Conditions for an energy difference from 2-RDM bounds: one C–C σ bond and two C–H σ bonds of thymine with its C1–C2 bond stretched to 3.45 Å

Thymine (C₅H₆N₂O₂, SMILES Cc1c[nH]c(=O)[nH]c1=O, with its heavy atoms numbered from the left), with its C1–C2 bond stretched from 1.49 to 3.45 Å. Bond lengths in Å: C1–H10, C1–H12 1.09. We keep 6 electrons in 6 localized RHF/6-31G orbitals, and freeze the other 60. Filled in the mean field: 1 = σ(C1–H12), 2 = σ(C1–H10), 3 = σ(C1–C2). Empty: 4 = σ*(C1–C2), 5 = σ*(C1–H10), 6 = σ*(C1–H12).

H = Σ h_pq E_pq + ½ Σ (pq|rs)(E_pq E_rs − δ_qr E_ps), where E_pq = a_p†a_q + b_p†b_q, and a and b annihilate up and down electrons. Our bounds are for this finite model, defined by these rounded integrals, with h_pq = h_qp, (pq|rs) = (qp|rs) = (rs|pq) and all others zero. Repulsion integrals under 12 were replaced by their mean field. All energies are in millihartree.
h11 = −2755, h22 = −2749, h33 = −1763, h44 = −2050, h55 = −1851, h66 = −1856, h12 = −160, h13 = −3, h14 = 2, h15 = −61, h16 = −249, h23 = −15, h24 = 1, h25 = −250, h26 = −60, h34 = −430, h35 = −38, h36 = −42, h45 = −10, h56 = −22
(11|11) = 693, (11|22) = 414, (11|33) = 256, (11|44) = 379, (11|55) = 408, (11|66) = 636, (22|22) = 693, (22|33) = 256, (22|44) = 380, (22|55) = 636, (22|66) = 409, (33|33) = 416, (33|44) = 375, (33|55) = 248, (33|66) = 248, (44|44) = 439, (44|55) = 366, (44|66) = 367, (55|55) = 635, (55|66) = 401, (66|66) = 635
(12|12) = 17, (13|13) = 13, (14|14) = 28, (15|15) = 20, (16|16) = 158, (23|23) = 12, (24|24) = 28, (25|25) = 158, (26|26) = 20, (34|34) = 166, (45|45) = 20, (46|46) = 20, (56|56) = 18
(11|12) = 18, (11|13) = −12, (11|24) = −12, (11|25) = 95, (11|26) = 30, (11|34) = 136, (11|36) = 28, (11|45) = −26, (22|12) = 19, (22|14) = −13, (22|15) = 30, (22|16) = 94, (22|34) = 136, (22|35) = 26, (22|46) = −27, (33|13) = 12, (33|14) = 12, (33|16) = 38, (33|23) = 12, (33|24) = 12, (33|25) = 38, (33|34) = −77, (44|16) = 84, (44|25) = 84, (44|34) = 42, (55|15) = 24, (55|16) = 93, (55|23) = −13, (55|25) = −25, (55|34) = 129, (55|35) = 25, (55|46) = −22, (66|13) = −14, (66|16) = −24, (66|25) = 94, (66|26) = 23, (66|34) = 129, (66|36) = 27, (66|45) = −20
(12|15) = 16, (12|26) = 16, (12|56) = 13, (13|14) = 18, (13|16) = 15, (13|46) = 12, (14|24) = 13, (14|46) = 20, (15|26) = 13, (15|56) = 16, (16|25) = 41, (16|34) = 41, (23|24) = 18, (23|25) = 14, (23|45) = 12, (24|45) = 20, (25|34) = 41, (26|56) = 16, (34|36) = 13

Let Δ be the energy of the lowest doublet with 5 electrons less that of the lowest singlet with 6, which is an ionization energy within these orbitals. The difference of two lower bounds only estimates Δ. A rigorous window takes each lower bound against the other state's upper bound, so its width is the sum of the two gaps. Which conditions narrow it? The variational 2-RDM (two-electron reduced density matrix) lower bound, or bootstrap, is a semidefinite program. Its unknowns are the one- and two-body moments (expectation values), and it minimizes ⟨H⟩ under conditions that the true state meets. The moments that it finds, the minimizer, need not be those of any state. They can be taken real, and averaged over spin rotations. For an open shell, averaging over rotations makes the program smaller but the bound weaker. We start with the sum rules ⟨N⟩ = 6, ⟨E_pq N⟩ = 6⟨E_pq⟩ and ⟨S²⟩ = 0 for the singlet, or ⟨N⟩ = 5, ⟨E_pq N⟩ = 5⟨E_pq⟩ and ⟨S²⟩ = ¾ for the doublet, and with ⟨O†O⟩ ≥ 0 for every O that removes two electrons (the P condition), adds two (Q) or moves one (G). At each step we try further conditions, going on to larger ones, up to a limit, if none gains much. We shortlist them by their results, and from that list keep for both states the cheapest that narrows the window at least nine tenths as much as the best. Where a cost differs between the states we give the larger.

For orbital 1, say, α1 = a1†a1, β1 = b1†b1, α1′ = 1 − α1, n1 = E11, m1 = 2 − n1, and d1 projects on double occupation. Numbers are computed in floating point unless they are called proved. Proved bounds are rounded outwards. Unproved energies and gains can be off by 1 in their last digit, as we round them so that they add up. Working uses the printed numbers, an expectation value given without working uses the unrounded moments, and a 0 may be a small number rounded.

The upper bounds come from trial states. Their main configurations are given as the number of electrons in each orbital, with their weights rounded down.
With 6 electrons, the lowest singlet eigenvector is at −9228.312, with 222000 77.1%, 220200 16.4%, 221100 3.5%, 202020 0.63%, 022002 0.63%, 220101 0.24%.
With 5 electrons, the lowest doublet eigenvector is at −8844.055, with 221000 82.1%, 220100 14.0%, 201020 0.63%, 021002 0.62%, 121001 0.36%, 211010 0.34%.
They put Δ at 384.257.

Step 1. P, Q and G leave gaps of 6.211 and 4.683. So the difference of the two lower bounds has an error of +1.528, and the window on Δ has width 10.894.

We look at the singlet. We show a few of the moments, rounded, in units of 10⁻⁴. We mostly pick ones that differ a lot from the trial state's, or that a test below depends on.
moment | meaning | trial state | minimizer
d6 | σ*(C1–H12) doubly occupied | 85 | 108
m1m2 | holes in σ(C1–H12) times holes in σ(C1–H10) | 20 | 118
m3n4 | holes in σ(C1–C2) times electrons in σ*(C1–C2) | 7232 | 7326
n5n6 | electrons in σ*(C1–H10) times electrons in σ*(C1–H12) | 16 | 110
E52² | a pair from σ(C1–H10) to σ*(C1–H10) | −1813 | −1975
E31E64 | electrons from σ(C1–H12) to σ(C1–C2) and from σ*(C1–C2) to σ*(C1–H12) | −306 | −585
E41E42 | electrons from σ(C1–H12) to σ*(C1–C2) and from σ(C1–H10) to σ*(C1–C2) | −167 | −622
Against the trial state, the minimizer changes the terms of H that move no electrons by +8.28. Among the others, it saves most on moving a pair from σ(C1–H10) to σ*(C1–H10) (−2.56), then a pair from σ(C1–H12) to σ*(C1–H12) (−2.52), then two electrons from σ(C1–H10) and σ(C1–C2) to σ*(C1–C2) and σ*(C1–H10) (−1.54).

To find the numbered tests, we scan thousands of simple inequalities at the minimizer, and pick a few that it breaks, favouring short ones with a large estimated gain.

Erdahl's T1 condition is ⟨O†O + OO†⟩ ≥ 0 for any sum O of products of three annihilators. The three-body terms cancel.
(1) This tests the amplitude for moving two electrons from σ(C1–H12) and σ(C1–H10) to σ*(C1–C2) with the T1 operators u = a3a4b4, v = a3b3a4 and w = a1b2a3, writing (u,v) for ⟨u†v + vu†⟩.
(u,u) = ⟨α3α4β4 + α3′α4′β4′⟩ = ⟨α3′ − α3′α4 − α3′β4 + α4β4⟩ = 1954 − 1927 − 1736 + 1716 = 7
(v,v) = ⟨α3β3α4 + α3′β3′α4′⟩ = ⟨α4 + α3′β3′ − α3′α4 − β3′α4⟩ = 1936 + 1753 − 1927 − 1736 = 26
(w,w) = ⟨α1β2α3 + α1′β2′α3′⟩ = ⟨1 − α1′ − β2′ − α3′ + α1′β2′ + α1′α3′ + β2′α3′⟩ = 10000 − 128 − 130 − 1954 + 36 + 48 + 52 = 7924
(u,v) = ⟨b4†b3α3′ − b4†b3α4⟩ = −581 − (−565) = −16
(u,w) = ⟨a4†b4†b2a1⟩ = −311
(v,w) = ⟨−a4†b3†b2a1⟩ = −49
For O = 20u + 9v + w, (O,O) = 400(7) + 81(26) + 7924 + 360(−16) + 40(−311) + 18(−49) = −6252, which is impossible. The trial state gives 6707. Mixing in 6252/12959 ≈ 48% of the trial state would repair it, so alone it can close at most that much of the gap.

T2 is like T1, but for products of a creator followed by two annihilators.
(2) This tests the amplitude for moving an electron from σ*(C1–C2) to σ*(C1–H12) with the T2 operators u = b6†a1a6, v = b6†a1a4 and w = b4†a3a6.
(u,u) = ⟨α1α6β6′ + α1′α6′β6⟩ = ⟨α6 − α1′α6 + α1′β6 − α6β6⟩ = 139 − 123 + 108 − 108 = 16
(v,v) = ⟨α1α4β6′ + α1′α4′β6⟩ = ⟨α4 − α1′α4 + α1′β6 − α4β6⟩ = 1936 − 52 + 108 − 63 = 1929
(w,w) = ⟨α3β4′α6 + α3′β4α6′⟩ = ⟨α6 + α3′β4 − α3′α6 − β4α6⟩ = 139 + 1736 − 61 − 63 = 1751
(u,v) = ⟨a6†a4 − a6†a4α1′ − a6†a4β6⟩ = 167 − 0 − (−8) = 175
(u,w) = ⟨−a3†b6†b4a1⟩ = 123
(v,w) = 0
For O = 20u − 2v − w, (O,O) = 400(16) + 4(1929) + 1751 − 80(175) − 40(123) + 4(0) = −3053, which is impossible. The trial state gives 2413. So alone it can close at most 3053/5466 ≈ 56% of the gap.

We look at the doublet.
moment | meaning | trial state | minimizer
m1n4 | holes in σ(C1–H12) times electrons in σ*(C1–C2) | 144 | 293
m2n4 | holes in σ(C1–H10) times electrons in σ*(C1–C2) | 136 | 280
n4n6 | electrons in σ*(C1–C2) times electrons in σ*(C1–H12) | 47 | 168
E52² | a pair from σ(C1–H10) to σ*(C1–H10) | −1725 | −1826
E61² | a pair from σ(C1–H12) to σ*(C1–H12) | −1715 | −1814
Against the trial state, the minimizer changes the terms of H that move no electrons by +8.00. Among the others, it saves most on moving a pair from σ(C1–H10) to σ*(C1–H10) (−1.60), then a pair from σ(C1–H12) to σ*(C1–H12) (−1.57), then two electrons from σ(C1–H12) and σ(C1–H10) to σ*(C1–C2) (−1.04).

(3) This tests the amplitude for moving an electron from σ(C1–C2) to σ*(C1–C2) with the T1 operators u = a1a2a4 and v = a1a2a3.
(u,u) = ⟨α1α2α4 + α1′α2′α4′⟩ = ⟨α4 + α1′α2′ − α1′α4 − α2′α4⟩ = 835 + 25 − 84 − 78 = 698
(v,v) = ⟨α1α2α3 + α1′α2′α3′⟩ = ⟨α3 + α1′α2′ − α1′α3 − α2′α3⟩ = 4267 + 25 − 70 − 65 = 4157
(u,v) = ⟨a4†a3 − a4†a3α1′ − a4†a3α2′⟩ = −1738 − (−8) − (−6) = −1724
For O = 12u + 5v, (O,O) = 144(698) + 25(4157) + 120(−1724) = −2443, which is impossible. The trial state gives 557.

T2′ extends T2 by letting each of its two squares add its own single annihilators, on any of the same orbitals, to O. Braces limit O to some orbitals. Three sets in braces give the orbitals for each of O's three factors. We can ask that a few orbitals have a positive reduced density matrix, with only the electron numbers and spins that the other orbitals can complete. Its higher moments are new unknowns, shared with any other condition on those orbitals.
A condition's cost is its number of Lagrange multipliers: one for an equation or inequality, and r(r + 1)/2 for each spin block with r rows, which makes 2034 for P, Q and G. Its gain is the rise in the bound when we add it and solve again.
To search for good orbitals for a type of condition, we estimate the gains of many choices for one state, solve with up to three of the most promising, and list the best for that state. Other candidates may just take the orbitals of a numbered test. In all we solve with 20 conditions, and list 10.
condition | cost | singlet's gain | doublet's gain | error | width
(1) alone | 1 | 0.154 | 0.000 | +1.374 | 10.740
(2) alone | 1 | 0.143 | 0.000 | +1.385 | 10.751
(1) with any coefficients | 6 | 0.258 | 0.010 | +1.280 | 10.626
T1 on {1}{2}{3,4} | 13 | 0.000 | 0.146 | +1.674 | 10.748
T1 on {3,4,5} | 37 | 0.117 | 0.052 | +1.463 | 10.725
T2′ on {1,2} | 81 | 0.022 | 0.000 | +1.506 | 10.872
density matrix of {1,4,6} | 105 | 0.402 | 0.167 | +1.293 | 10.325
T2 on {4,6}†{1,3}{4,6} | 172 | 0.253 | 0.000 | +1.275 | 10.641
T2′ on {2,5}†{3,4}{3,4,6} | 372 | 0.575 | 0.073 | +1.026 | 10.246
T1 on {2,3}{4,5}{1,3,5,6} | 484 | 1.354 | 0.071 | +0.245 | 9.469
We keep T1 on {2,3}{4,5}{1,3,5,6}, and the gaps become 4.857 and 4.612.

Step 2. The singlet has the larger gap.
moment | meaning | trial state | minimizer
d6 | σ*(C1–H12) doubly occupied | 85 | 106
m1n4 | holes in σ(C1–H12) times electrons in σ*(C1–C2) | 111 | 240
m1n6 | holes in σ(C1–H12) times electrons in σ*(C1–H12) | 369 | 451
m2n4 | holes in σ(C1–H10) times electrons in σ*(C1–C2) | 114 | 243
E61² | a pair from σ(C1–H12) to σ*(C1–H12) | −1801 | −1936

The negative eigenvalues of the whole T1 matrix, over spin orbitals, add up to −968 in those units, with most weight on products of the orbitals 136 (9%), 146 (8%), 346 (7%) and 344 (6%). Those of T2 add up to −4951, led by 4†16 (5%), 3†16 (4%), 3†34 (4%) and 1†34 (3%).

(4) This tests the amplitude for moving an electron from σ(C1–C2) to σ*(C1–C2) with the T1 operators u = a1b3a6, v = b1a4a6 and w = a1b4a6.
(u,u) = ⟨α1β3α6 + α1′β3′α6′⟩ = ⟨α6 + α1′β3′ − α1′α6 − β3′α6⟩ = 136 + 55 − 119 − 66 = 6
(v,v) = ⟨β1α4α6 + β1′α4′α6′⟩ = ⟨β1′ − β1′α4 − β1′α6 + α4α6⟩ = 127 − 62 − 106 + 52 = 11
(w,w) = ⟨α1β4α6 + α1′β4′α6′⟩ = ⟨α1′ − α1′β4 − α1′α6 + β4α6⟩ = 127 − 62 − 119 + 74 = 20
(u,v) = ⟨−a4†b1†b3a1⟩ = 18
(u,w) = ⟨−b4†b3α1′ + b4†b3α6⟩ = −10 + 1 = −9
(v,w) = ⟨−a1†b4†b1a4⟩ = 4
For O = 3u − 2v + w, (O,O) = 9(6) + 4(11) + 20 − 12(18) + 6(−9) − 4(4) = −168, which is impossible. The trial state gives 64.

(5) This tests the amplitude for moving an electron from σ*(C1–C2) to σ*(C1–H12) with the T2 operators u = b6†a1a6, v = b4†a4a6 and w = b6†a1a4.
(u,u) = ⟨α1α6β6′ + α1′α6′β6⟩ = ⟨α6 − α1′α6 + α1′β6 − α6β6⟩ = 136 − 119 + 106 − 106 = 17
(v,v) = ⟨α4β4′α6 + α4′β4α6′⟩ = ⟨β4 − α4β4 + α4α6 − β4α6⟩ = 1930 − 1704 + 52 − 74 = 204
(w,w) = ⟨α1α4β6′ + α1′α4′β6⟩ = ⟨α4 − α1′α4 + α1′β6 − α4β6⟩ = 1930 − 58 + 106 − 74 = 1904
(u,v) = ⟨−a4†b6†b4a1⟩ = 36
(u,w) = ⟨a6†a4 − a6†a4α1′ − a6†a4β6⟩ = 167 − 1 − (−8) = 174
(v,w) = ⟨a6†b6†b4a1⟩ = 13
For O = 12u − 2v − w, (O,O) = 144(17) + 4(204) + 1904 − 48(36) − 24(174) + 4(13) = −684, which is impossible. The trial state gives 972. So alone it can close at most 684/1656 ≈ 41% of the gap.

We solve with 13 conditions, and list 7.
condition | cost | singlet's gain | doublet's gain | error | width
(5) alone | 1 | 0.055 | 0.000 | +0.190 | 9.414
(5) with any coefficients | 6 | 0.062 | 0.000 | +0.183 | 9.407
T1 on {1,4,6} | 37 | 0.073 | 0.000 | +0.172 | 9.396
T2′ on {1,6}†{3,4}{3,4} | 139 | 0.197 | 0.011 | +0.059 | 9.261
T1 on {1,3,4,6} | 220 | 0.894 | 0.372 | −0.277 | 8.203
T2′ on {1,2,5,6}†{3,4}{3,4} | 416 | 0.318 | 0.193 | +0.120 | 8.958
T1 on {1,3}{3,4,6}{1,2,4,6} | 480 | 1.205 | 0.732 | −0.228 | 7.532
We keep T1 on {1,3}{3,4,6}{1,2,4,6}, and the gaps become 3.652 and 3.880.

Step 3. The doublet has the larger gap.
moment | meaning | trial state | minimizer
m1m2 | holes in σ(C1–H12) times holes in σ(C1–H10) | 22 | 101
m2n4 | holes in σ(C1–H10) times electrons in σ*(C1–C2) | 136 | 250
n4n5 | electrons in σ*(C1–C2) times electrons in σ*(C1–H10) | 46 | 129
E52² | a pair from σ(C1–H10) to σ*(C1–H10) | −1725 | −1822
E61² | a pair from σ(C1–H12) to σ*(C1–H12) | −1715 | −1801

We solve with 23 conditions, and list 11.
condition | cost | singlet's gain | doublet's gain | error | width
T1 on {2,3,4,5} | 220 | 0.463 | 0.282 | −0.409 | 6.787
density matrices of {1,4,6}, {2,4,5} and {3,4,5} | 315 | 0.377 | 0.240 | −0.365 | 6.915
T1 on {2,3}{2,3,4}{1,3,4,5} | 328 | 0.400 | 0.284 | −0.344 | 6.848
density matrices of {1,3,6}, {1,4,6}, {2,4,5} and {3,4,5} | 420 | 0.385 | 0.265 | −0.348 | 6.882
T1 on {4,5}{2,3,5}{2,3,4,6} | 480 | 0.584 | 0.266 | −0.546 | 6.682
T2′ on {2,3,5}†{3,4}{3,5} | 480 | 0.025 | 0.032 | −0.221 | 7.475
T1 on {1,2,3,4,5} | 875 | 0.833 | 0.818 | −0.243 | 5.881
T2′ on {1,2,3,5}†{3,4,5}{3,4,5} | 1159 | 0.299 | 0.202 | −0.325 | 7.031
all of T1 | 2695 | 2.453 | 2.003 | −0.678 | 3.076
T2′ on {2,3,4,5} | 2928 | 0.687 | 0.452 | −0.463 | 6.393
T2 on {1,2,3,4,5,6}†{2,5}{1,2,3,5} | 3093 | 0.667 | 0.718 | −0.177 | 6.147
We keep all of T1, and the gaps become 1.199 and 1.877. The window is narrower, but the two errors cancel less well than before.

Step 4. The doublet has the larger gap.
moment | meaning | trial state | minimizer
m2 | holes in σ(C1–H10) | 289 | 325
m1m2 | holes in σ(C1–H12) times holes in σ(C1–H10) | 22 | 99
m2n4 | holes in σ(C1–H10) times electrons in σ*(C1–C2) | 136 | 197
E21 | an electron from σ(C1–H12) to σ(C1–H10) | 26 | 53
E51E62 | electrons from σ(C1–H12) to σ*(C1–H10) and from σ(C1–H10) to σ*(C1–H12) | −64 | −218

We solve with 6 conditions, and list 3.
condition | cost | singlet's gain | doublet's gain | error | width
density matrix of {1,2,4,6} | 860 | 0.257 | 0.455 | −0.480 | 2.364
T1 on {1,2,3,4,5} | 875 | 0.000 | 0.000 | −0.678 | 3.076
density matrices of {1,2,4,5} and {1,2,4,6} | 1720 | 0.401 | 0.758 | −0.321 | 1.917
We keep the density matrices of {1,2,4,5} and {1,2,4,6}, and the gaps become 0.798 and 1.119.

Step 5. The doublet has the larger gap.
moment | meaning | trial state | minimizer
m1 | holes in σ(C1–H12) | 300 | 325
m2 | holes in σ(C1–H10) | 289 | 316
m1m2 | holes in σ(C1–H12) times holes in σ(C1–H10) | 22 | 51
E21 | an electron from σ(C1–H12) to σ(C1–H10) | 26 | 43
E51E62 | electrons from σ(C1–H12) to σ*(C1–H10) and from σ(C1–H10) to σ*(C1–H12) | −64 | −163

Doublet or quartet limits O to that spin.
We solve with 8 conditions, and list 4.
condition | cost | singlet's gain | doublet's gain | error | width
density matrices of {1,3,4}, {2,3,4}, {2,3,5} and {3,4,5} | 420 | 0.000 | 0.036 | −0.285 | 1.881
density matrix of {1,2,3,4} | 860 | 0.131 | 0.243 | −0.209 | 1.543
T2′ on {2,3,4,5} | 2928 | 0.000 | 0.028 | −0.293 | 1.889
quartet T2 | 4095 | 0.128 | 0.373 | −0.076 | 1.416
We keep quartet T2, and the gaps become 0.670 and 0.746.

In one more step we find no promising test that differs much from the earlier ones. We solve with 5 conditions, but the one that we would keep narrows the window by only 3%. We stop without it.

For comparison, P, Q and G would leave 1.199 and 1.877 with all of T1 at a cost of 2695, or 0.113 and 0.129 with all of T2′ at a cost of 30201.

For the member of the multiplet with Sz = S, which S₊ annihilates, instead of the average over rotations, P, Q and G alone would cost 5772 and leave an energy gap of 3.025 for the doublet.

For the conditions that we kept, the Lagrange multipliers write H as a constant plus terms with nonnegative expectation values (a sum-of-squares certificate, too long to print). Rounding them and the trial states, checking in exact arithmetic and rounding the result outwards proves −9228.982 ≤ E(singlet) ≤ −9228.311 and −8844.802 ≤ E(doublet) ≤ −8844.055.
So 383.509 ≤ Δ ≤ 384.927.